Is there a gap in a qubit chain with the move 1101 ↔ 1110?

Each site of an infinite chain has the states |0⟩, |1⟩, and H = Σhᵢ, where hᵢ acts on 4 consecutive sites as P₁ + P₂, with orthogonal projectors on
P₁: |1101⟩ − 3|1110⟩
P₂: the span of |0001⟩, |1001⟩, |1100⟩
Bound Δ, the infimum of the positive spectrum over all finite defects and domain walls between zero-energy states.

All bounds are rounded outwards (lower ones down, upper ones up). The percentage width comes from the printed bounds, as does the percentage after “at least”, which is rounded down.

The moves conserve the count N(1). Up to period 3, the repeating patterns on which no term acts are 0, 1 and 01.

Upper bounds. H maps a finite defect in such patterns only to other shapes and positions of it, and any positive level among these is at least Δ (z is the Bloch phase per step, tried at ±1). A search of hundreds of defects for low levels gave these examples:
- …000 111 000… and …000 1101 000… form a closed class, which stays in place. On it 10H = [[29,−3], [−3,11]]. Here the lowest level is (20 − 3√10)/10 ≤ 1.052.
- …111 0 111… only hops, in steps of 1. On it 10H = 10 − 3z − 3z⁻¹. At z = 1 this is 2/5.
- …0101 11 000… and …0101 101 000… form a closed class, which stays in place. On it 10H = [[19,−3], [−3,1]]. Here the lowest level is (10 − 3√10)/10 ≤ 0.05132.
- …0101 10110 111… reaches more than 1000 shapes. Keeping 3, 10, 40, 200, 1000 of them, always adding the narrowest neighbour (widths up to 5, 7, 11, 22, 47), and minimizing ⟨H²⟩/⟨H⟩, which ignores zero modes, gives Δ ≤ 0.886, 0.112, 0.005838, 0.00581724, 0.00581724.

On 5 sites, h₁+h₂ splits the strings on which it acts into connected classes:
00001 (and 8 more with this spectrum): 1
01101 01110: [[1,−3], [−3,9]]/10, eigenvalues 0, 1
11001: 2
11010 11100: [[1,−3], [−3,19]]/10, characteristic polynomial 10x² − 20x + 1, eigenvalues (10 − 3√10)/10, (10 + 3√10)/10
11011 11101 11110: [[1,−3,0], [−3,10,−3], [0,−3,9]]/10, eigenvalues 0, 7/10, 13/10

On 7 sites, h₁+h₂+h₃+h₄ has these lowest classes:
0011010 0011100 (and 3 more with this spectrum): [[1,−3], [−3,19]]/10, characteristic polynomial 10x² − 20x + 1, eigenvalues (10 − 3√10)/10, (10 + 3√10)/10
0110101 0111001 (and 2 more with this spectrum): [[1,−3], [−3,29]]/10, characteristic polynomial 5x² − 15x + 1, eigenvalues (15 − √205)/10, (15 + √205)/10
0110110 0111010 0111100: [[1,−3,0], [−3,10,−3], [0,−3,19]]/10, characteristic polynomial (x − 1)(100x² − 200x + 1), eigenvalues (10 − 3√11)/10, 1, (10 + 3√11)/10
1101101 1101110 1110101 1110110 1111001 1111010 1111100: [[2,−3,−3,0,0,0,0], [−3,10,0,−3,0,0,0], [−3,0,10,0,−3,0,0], [0,−3,0,10,0,−3,0], [0,0,−3,0,29,0,0], [0,0,0,−3,0,10,−3], [0,0,0,0,0,−3,19]]/10, eigenvalues 0.00588, 0.582, 0.953, 1.09, …
1101111 1110111 1111011 1111101 1111110: [[1,−3,0,0,0], [−3,10,−3,0,0], [0,−3,10,−3,0], [0,0,−3,10,−3], [0,0,0,−3,9]]/10, characteristic polynomial x(100x² − 170x + 61)(100x² − 230x + 121), eigenvalues 0, (17 − 3√5)/20, (23 − 3√5)/20, (17 + 3√5)/20, (23 + 3√5)/20

Lower bounds. Let εₘ be the least nonzero level of m consecutive terms with open ends. Terms more than 3 apart commute, so their products are ≥ 0, and ‖h‖ ≤ 1. Squaring the block and adding its translates, as Knabe did, then gives Δ ≥ (mεₘ − 3²)/(m − 3), which no length below makes positive. More flexibly, a semidefinite program makes Σᵢⱼhᵢhⱼ/(m − |i − j|) − γΣhᵢ/m + Y⊗1 − 1⊗Y ≥ 0 on the block, where Y acts on the excited states of m − 1 terms, within each class of strings that they connect. Over all translates Y cancels and only distant products are missing, so H² ≥ γH and Δ ≥ γ.
m | largest matrix | εₘ ≥ | in the class of | unknowns in Y | γ | seconds
4 | 7 | 0.00501 | 0110110 | 53 | fails (≈ −0.029) | 0.08
5 | 12 | 0.00501 | 00110110 | 150 | fails (≈ −0.012) | 0.1
6 | 18 | 0.00501 | 010110110 | 401 | 0.00542 | 2
7 | 30 | 0.00501 | 0010110110 | 1023 | 0.00581722 | 5
8 | 55 | 0.00501 | 01010110110 | – | not run | 0.3
9 | 88 | 0.00501 | 001010110110 | – | not run | 0.6

What mattered at m = 7. Each version of that inequality is limited by a worst block state (uncertified), whose products at distance 0, 1, … add up to about the best γ, in units of its energy. With Y = 0 it has 5, 63, 16, 16, <1, ≈0, ≈0% of its energy on successive terms, whereas Y forces equal shares.
version | % of its energy in the leading parts of h | products by distance | γ
Y = 0 | P₁: 69, P₂: 31 | 1.000, −0.458, −0.838, −0.003, ≈0, ≈0, ≈0 | none
no products beyond distance 3 | P₁: 61, P₂: 39 | 1.0000, −0.7108, −0.2075, −0.0778 | 0.00378
full | P₁: 71, P₂: 29 | 1.0000, −0.4094, −0.5834, −0.0013, ≈0, ≈0, ≈0 | 0.00581722

So 0.00581722 ≤ Δ ≤ 0.00581724, a width of under 0.001% of the upper bound. The level ε₉ ≤ 0.00502, with ≈0, ≈0, ≈0, ≈0, ≈0, ≈0, 5, 50, 45% of its energy on successive terms (averaged over its degenerate states), lies at least 13% below Δ: the ends put it inside the bulk gap.